Temple's bound for H₅⁴⁺ as a piece of the body-centred cubic lattice

Nuclei 1–5, each of charge 1, are fixed at (0,0,2), (1,1,1), (2,0,0), (3,1,1) and (4,2,2), in units of 4/√3. An electron in ℝ³, at distances r₁, …, r₅ from them, has H = −½Δ − 1/r₁ − … − 1/r₅ in atomic units. We enclose its ground energy E from a trial function's mean ⟨H⟩ and variance σ².

Bounds are rounded outwards (lower ones down, upper ones up), and gaps come from the printed numbers. Each basis's ⟨H⟩ and Eckart's numerator are rounded up, and ρ and Eckart's denominator down.

The point group is C₁, and no two sites are equivalent. The distances, which the sums use unrounded, are
site | to 1 | to 2 | to 3 | to 4 | to 5 | others' charge/distance, summed | ⟨H⟩ in its 1s orbital
1 | 0 | 4 | 6.53 | 7.66 | 10.3 | 0.630 | −1.13
2 | 4 | 0 | 4 | 4.62 | 7.66 | 0.847 | −1.35
3 | 6.53 | 4 | 0 | 4 | 8 | 0.778 | −1.28
4 | 7.66 | 4.62 | 4 | 0 | 4 | 0.847 | −1.35
5 | 10.3 | 7.66 | 8 | 4 | 0 | 0.602 | −1.10

If ρ is at most the next level, then ⟨(H−E)(H−ρ)⟩ ≥ 0, so E ≥ ⟨H⟩ − σ²/(ρ − ⟨H⟩) once ⟨H⟩ < ρ. Birman–Schwinger with N Sturmian shells on each of the 5 sites and a bounded tail certifies these floors under the first three levels:
N | lowest | second | third | time
2 | −2.73 | −2.73 | −2.73 | 60 ms
4 | −1.69 | −1.66 | −1.65 | 0.1 s
6 | −1.49 | −1.42 | −1.38 | 0.4 s
8 | −1.44 | −1.36 | −1.30 | 3.2 s
9 | −1.430 | −1.348 | −1.278 | 6.1 s
So take ρ = −1.35.

Now give each site Gaussians with exponents 0.015×2.5ʲ, j = 0–31 for s, 1–10 for p, 1–6 for d and 2–4 for f; the interval integrals take 23 s. Temple uses the Ritz vector, and Lehmann's bound is Temple's maximized over the basis, which grows in j or in angular momentum, whichever gives the smaller σ². The split is the percentage of σ² within 0.15 of a site, from 0.15 to 1.5, and beyond 1.5 (uncertified).
basis | size | ⟨H⟩ | σ² ≤ | split | Temple | Lehmann | its gap/(−E)
s, j≤3 | 20 | −1.334 | 0.210 | 36/52/12 | none | none | –
sp, j≤3 | 65 | −1.355 | 0.186 | 39/53/8 | −38.56 | −33.74 | 2295%
sp, j≤6 | 125 | −1.408 | 0.178 | 86/13/1 | −4.48 | −3.99 | 183%
sp, j≤10 | 205 | −1.410 | 0.0395 | 95/2/3 | −2.07 | −2.01 | 43%
sp, j≤15 | 230 | −1.4102 | 0.00565 | 70/8/22 | −1.505 | −1.500 | 6.4%
sp, j≤20 | 255 | −1.4102 | 0.00222 | 23/20/57 | −1.448 | −1.442 | 2.3%
spd, j≤20 | 405 | −1.41126 | 0.000533 | 77/5/18 | −1.4200 | −1.4196 | 0.59%
spd, j≤25 | 430 | −1.41126 | 0.000170 | 26/16/58 | −1.4141 | −1.4138 | 0.18%
spdf, j≤25 | 535 | −1.411306 | 6.06×10⁻⁵ | 67/10/23 | −1.41230 | −1.41222 | 0.065%
spdf, j≤31 | 565 | −1.411306 | 2.28×10⁻⁵ | 13/26/61 | −1.41168 | −1.41161 | 0.022%
In the last row Temple's bound is 2.28×10⁻⁵/0.0613 ≈ 0.00037 under ⟨H⟩, and beats the Sturmian floor −1.430.

Raising the top exponent from 143 to 13970 divides σ² by 7.0 and lifts Temple's bound by 0.57, while the unrounded ⟨H⟩ moves by 1×10⁻⁵. A missing cusp costs variance in proportion to (charge × ψ)² at the site. The best ψ has |ψ| = 0.040 at {1}, |ψ| = 0.33 at {2}, |ψ| = 0.23 at {3}, |ψ| = 0.31 at {4} and |ψ| = 0.027 at {5}, which, counting every site, predicts shares of 1%, 42%, 20%, 37% and <1%; within 0.15 of the sites, the row sp, j≤10 has 1%, 43%, 20%, 36% and <1%.

Leaving out some of the 565 functions moves the two unrounded bounds as follows:
left out | ⟨H⟩ rises by | Lehmann falls by
j>10 | 1.0×10⁻⁵ | 0.55
exponents up to 0.0375 | 5.1×10⁻⁷ | 1.8×10⁻⁵
p | 0.0026 | 0.060
d | 0.00075 | 0.018
f | 4.1×10⁻⁵ | 0.0015
those on {1} | 0.00048 | 0.0033
those on {2} | 0.022 | 0.048
those on {3} | 0.012 | 0.073
those on {4} | 0.018 | 0.032
those on {5} | 0.00022 | 0.0019

The second level's floor from N = 6, −1.42, is under E itself and can't serve as ρ. With ρ = −1.36 from N = 8, Temple's last gap would be 0.00044 in place of 0.00037. Lehmann's method with two levels under ρ = −1.28 gives E ≥ −1.41145. Its floor for the second level, with the second Ritz value, puts that level in [−1.32281, −1.32241], which is [0.08849, 0.08904] above E. By Eckart's inequality, at most (⟨H⟩ − E)/(ρ − E) ≤ 0.00015/0.0614 ≤ 0.0025 of the last Ritz vector's squared norm lies outside the true state. Altogether −1.41145 ≤ E ≤ −1.411306.